Intermediate Hamiltonians for a harmonic trap with a Gaussian dimple

In the continuum in three dimensions, H = −½∇² + V(r) (ħ = 1, unit mass), with V(r) = r²/2 − 5e^(−0.5r²). Bound the lowest level E with ℓ = 2 and with ℓ = 3, by splitting off a solvable harmonic Hamiltonian H₀ and projecting the rest on N functions. Errors, in brackets, are relative to the kinetic energy.

Bounds are rounded outwards (lower ones down, upper ones up). Errors come from the printed numbers.

Write H = H₀ + W with W > 0. By Cauchy–Schwarz, W ≥ Σ|i⟩(B⁻¹)ᵢⱼ⟨j| for any N functions, where Bᵢⱼ = ⟨i|1/W|j⟩. Bazley takes H₀'s lowest eigenstates, so the levels are bounded below by those of an N×N matrix, but capped at the first level of H₀ that is left out. Ritz's upper bound uses ⟨i|W|j⟩ in place of B⁻¹. Integrals and eigenvalues are enclosed in interval arithmetic, and errors are measured from the middle of a validated node count's interval. The tables give that matrix's lowest eigenvalue, the cap, and the resulting bounds.

For ℓ = 2, 1.94206 < E < 1.94207, with a kinetic energy near 2.71, and the next level is between 4.42035 and 4.42036, with a kinetic energy near 3.29. The base potential 0.5r² − 5.25 leaves W = 5.25 − 5e^(−0.5r²). H₀'s levels begin −7/4, 1/4 and 9/4, and its first two reduced radial functions are r³e^(−r²/2) and (1 − 2r²/7)r³e^(−r²/2). In the first, ⟨1/W⟩ ≈ 0.265010, whose inverse 3.77344 replaces ⟨W⟩ = 21/4 − 40√6/81 ≈ 4.04038. For N = 2, with normalized functions, B ≈ [[0.265010, 0.0610305], [0.0610305, 0.270745]] and B⁻¹ ≈ [[3.98006, −0.897172], [−0.897172, 3.89575]].
N | matrix's lowest | cap | lower | Ritz | lower, next level
1 | 2.0234 | 1/4 | 0.25 (62%) | 2.30 (13%) | 0.25 (127%)
2 | 1.8755 | 9/4 | 1.875 (2.5%) | 2.06 (4.4%) | 2.25 (66%)
3 | 1.8878 | 4.25 | 1.887 (2.0%) | 1.980 (1.4%) | 4.25 (5.2%)
4 | 1.9146 | 6.25 | 1.914 (1.0%) | 1.955 (0.48%) | 4.351 (2.1%)
6 | 1.93737 | 41/4 | 1.9373 (0.18%) | 1.9433 (0.046%) | 4.400 (0.62%)
The cap sets the lower bound on E at N = 1.

Lowering the base to 0.5r² − 8.2 makes W more nearly constant, but lowers the caps. In its lowest state, ⟨1/W⟩ ≈ 0.1456401, whose inverse 6.86624 replaces ⟨W⟩ = 8.2 − 40√6/81 ≈ 6.99038. For N = 2, with normalized functions, B ≈ [[0.1456401, 0.01696479], [0.01696479, 0.1440582]] and B⁻¹ ≈ [[6.96174, −0.819838], [−0.819838, 7.03819]].
N | matrix's lowest | cap | lower | Ritz | lower, next level
1 | 2.166 | −2.7 | −2.70 (171%) | 2.30 (13%) | −2.70 (216%)
2 | 1.9771 | −0.7 | −0.70 (97%) | 2.06 (4.4%) | −0.70 (156%)
3 | 1.94014 | 1.3 | 1.30 (24%) | 1.980 (1.4%) | 1.30 (95%)
4 | 1.937196 | 3.3 | 1.9371 (0.18%) | 1.955 (0.48%) | 3.30 (34%)
6 | 1.94072 | 7.3 | 1.9407 (0.050%) | 1.9433 (0.046%) | 4.4157 (0.14%)
The cap sets the lower bound on E at N = 1, 2 and 3.
The lowered base gives the better lower bound on E at N = 4 and 6.

For ℓ = 3, 3.469100 < E < 3.469101, with a kinetic energy near 3.11, and the next level is between 5.66800 and 5.66801, with a kinetic energy near 3.72. With the base 0.5r² − 5.25, H₀'s levels begin −3/4, 5/4 and 3.25, and its first two reduced radial functions are r⁴e^(−r²/2) and (1 − 2r²/9)r⁴e^(−r²/2). In the first, ⟨1/W⟩ ≈ 0.2323882, whose inverse 4.30314 replaces ⟨W⟩ = 21/4 − 80√6/243 ≈ 4.44358. For N = 2, with normalized functions, B ≈ [[0.2323882, 0.03574230], [0.03574230, 0.2389794]] and B⁻¹ ≈ [[4.40446, −0.658741], [−0.658741, 4.28298]].
N | matrix's lowest | cap | lower | Ritz | lower, next level
1 | 3.5531 | 5/4 | 1.25 (71%) | 3.70 (7.4%) | 1.25 (119%)
2 | 3.4465 | 3.25 | 3.25 (7.0%) | 3.546 (2.5%) | 3.25 (65%)
3 | 3.4429 | 5.25 | 3.442 (0.87%) | 3.495 (0.83%) | 5.25 (11%)
4 | 3.4545 | 7.25 | 3.454 (0.49%) | 3.4774 (0.27%) | 5.629 (1.0%)
6 | 3.46633 | 45/4 | 3.4663 (0.090%) | 3.46997 (0.028%) | 5.655 (0.35%)
The cap sets the lower bound on E at N = 1 and 2.

Lowering the base to 0.5r² − 8.2 makes W more nearly constant, but lowers the caps. In its lowest state, ⟨1/W⟩ ≈ 0.13657203, whose inverse 7.32214 replaces ⟨W⟩ = 8.2 − 80√6/243 ≈ 7.39358. For N = 2, with normalized functions, B ≈ [[0.1365720, 0.01143253], [0.01143253, 0.1372232]] and B⁻¹ ≈ [[7.37357, −0.614317], [−0.614317, 7.33858]].
N | matrix's lowest | cap | lower | Ritz | lower, next level
1 | 3.622 | −1.7 | −1.70 (166%) | 3.70 (7.4%) | −1.70 (198%)
2 | 3.4973 | 0.3 | 0.30 (102%) | 3.546 (2.5%) | 0.30 (144%)
3 | 3.470023 | 2.3 | 2.30 (38%) | 3.495 (0.83%) | 2.30 (91%)
4 | 3.46661 | 4.3 | 3.4666 (0.080%) | 3.4774 (0.27%) | 4.30 (37%)
6 | 3.468261 | 8.3 | 3.46826 (0.027%) | 3.46997 (0.028%) | 5.6649 (0.083%)
The cap sets the lower bound on E at N = 1, 2 and 3.
The lowered base gives the better lower bound on E at N = 4 and 6.